Bounds from concavity in the ionic t–V model on a chain with four-rings, pentagons and four sites per cell at n = 1/2

Spinless fermions move on an infinite one-dimensional lattice with sites A, B, C and D in each cell. Each cell's bonds, with the far end's cell offset in brackets, are of four types:
  α: A–B, C–D
  β: A–D, B–C
  γ: A–B(1), D–C(1)
  δ: C–A(1)
Coordination numbers are 4 for A and C, and 3 for B and D.

  H = Σ_bonds [−t T_ij + V q_i q_j] + Σ_sites ε q_i,

with T_ij = c†_i c_j + h.c. and q_i = n_i − ½. Here t = 1 and V = 6; ε = −0.25 on A and C; ε = 0.25 on B and D. There are n = 1/2 fermions per site, or 2 per cell, and e is the ground-state energy per site. What do energy bounds at other values of V prove about w = ⟨∂H/∂V⟩ per site, in any ground state at V = 6?

Bounds on e and w are rounded outwards (lower ones down, upper ones up). Gaps come from the printed numbers.

Here w = 0.5⟨q_i q_j on α bonds⟩ + 0.5⟨q_i q_j on β bonds⟩ + 0.5⟨q_i q_j on γ bonds⟩ + 0.25⟨q_i q_j on δ bonds⟩, averaged over equivalent terms. The ground state at V = 6 is a trial state at any other V, so e(V) ≤ e(6) + (V − 6)w. A lower bound at a larger V therefore limits w from below, and one at a smaller V from above.

Lower bounds come from Anderson's argument. In a symmetry-averaged state equivalent terms have equal means, so one cell of H − μ Σ q_i has the same mean as any cluster operator h with the same total coefficient for each type of term. That mean is at least the lowest level of h over all particle numbers. The equivalent sites are A ~ C and B ~ D. The coefficients are optimized on the sites A0 C0 D0 A1 B1 C1, and then on A0 B0 C0 D0 A1 B1 C1 D1 A2 B2 C2 D2 B3, in 5 s a point. Sites are named by position, so B1 is site B of cell 1. Upper bounds are from matrix-product states of bond dimension up to 56. The gap between the two is given relative to the energy that the upper bound gains over uncorrelated sites, filled at random so as to minimize just the on-site terms.

At V = 6, with sites numbered from 1 as listed, the coefficients on six sites, at μ = 1.71, round to
  h = −2(T_23 + T_45)/2 − 2(T_13 + T_56)/2 − 2(T_15 + T_36)/2 − T_24 + 12(q_2 q_3 + q_4 q_5)/2 + 12(q_1 q_3 + q_5 q_6)/2 + 12(q_1 q_5 + q_3 q_6)/2 + 6 q_2 q_4 − 2.99(q_1 + q_6)/2 − 0.93(q_2 + q_4)/2 − 2.92(q_3 + q_5)/2.
With 0, 1, 2, … fermions the lowest levels are about 13.92, 2.26, −7.88, −9.326, −9.27, −1.65, 7.08. The proved minimum gives e ≥ −9.3260/4 = −2.3315.

At V = 12, the coefficients on six sites, at μ = 1.63, round to
  h = −2(T_23 + T_45)/2 − 2(T_13 + T_56)/2 − 2(T_15 + T_36)/2 − T_24 + 24(q_2 q_3 + q_4 q_5)/2 + 24(q_1 q_3 + q_5 q_6)/2 + 24(q_1 q_5 + q_3 q_6)/2 + 12 q_2 q_4 − 2.77(q_1 + q_6)/2 − 0.99(q_2 + q_4)/2 − 2.76(q_3 + q_5)/2.
The levels are about 24.26, 4.14, −15.00, −16.463, −16.10, 0.38, 17.74. The proved minimum gives e ≥ −16.4627/4 ≥ −4.1157. A separate certificate, not shown, has less rounded coefficients, and its own minimum over all particle numbers gives −4.1154.

The table's other lower bounds, including all those on 13 sites, come from separate certificates that are not shown. Unless stated otherwise, what follows uses the better lower bound in each row.
V | lower bound, 6 sites | lower bound, 13 sites | upper bound | uncorrelated sites | gap
0 | −0.9031 | −0.8208 | – | – | –
1.5 | −1.1707 | −1.0353 | – | – | –
3 | −1.5162 | −1.3478 | −1.3357 | −1.0625 | 4.4%
4.5 | −1.9109 | −1.7323 | – | – | –
6 | −2.3315 | −2.1547 | −2.1527 | −2.0000 | 1.3%
9 | −3.2111 | −3.0435 | – | – | –
12 | −4.1154 | −3.9556 | −3.9552 | −3.8750 | 0.50%
18 | −5.9545 | −5.8044 | – | – | –
24 | −7.8104 | −7.6661 | – | – | –

The chords from V = 6 are:
  to 0: w ≤ (−2.1527 + 0.8208)/6 ≤ −0.221
  to 1.5: w ≤ (−2.1527 + 1.0353)/4.5 ≤ −0.248
  to 3: w ≤ (−2.1527 + 1.3478)/3 ≤ −0.268
  to 4.5: w ≤ (−2.1527 + 1.7323)/1.5 ≤ −0.280
  to 9: w ≥ (−3.0435 + 2.1527)/3 ≥ −0.297
  to 12: w ≥ (−3.9556 + 2.1527)/6 ≥ −0.301
  to 18: w ≥ (−5.8044 + 2.1527)/12 ≥ −0.305
  to 24: w ≥ (−7.6661 + 2.1527)/18 ≥ −0.307
So −0.297 ≤ w ≤ −0.280, from V = 9 and 4.5. The trial state has −0.290 (uncertified). With six sites the range is −0.315 to −0.218.

At V = 3 the best chords go to 4.5 and 1.5: w ≥ (−1.7323 + 1.3357)/1.5 ≥ −0.265 and w ≤ (−1.3357 + 1.0353)/1.5 ≤ −0.200, against −0.243 in the trial state.
At V = 12 the best chords go to 18 and 9: w ≥ (−5.8044 + 3.9552)/6 ≥ −0.309 and w ≤ (−3.9552 + 3.0435)/3 ≤ −0.303, against −0.306 in the trial state.
Thus w falls by at least 0.038 from V = 3 to 12. Concavity also fills in the table: e(7.5) is at least the average of −2.1547 and −3.0435, so at least −2.5991, and at most −2.1527 + 1.5 × (−0.280) ≤ −2.5727.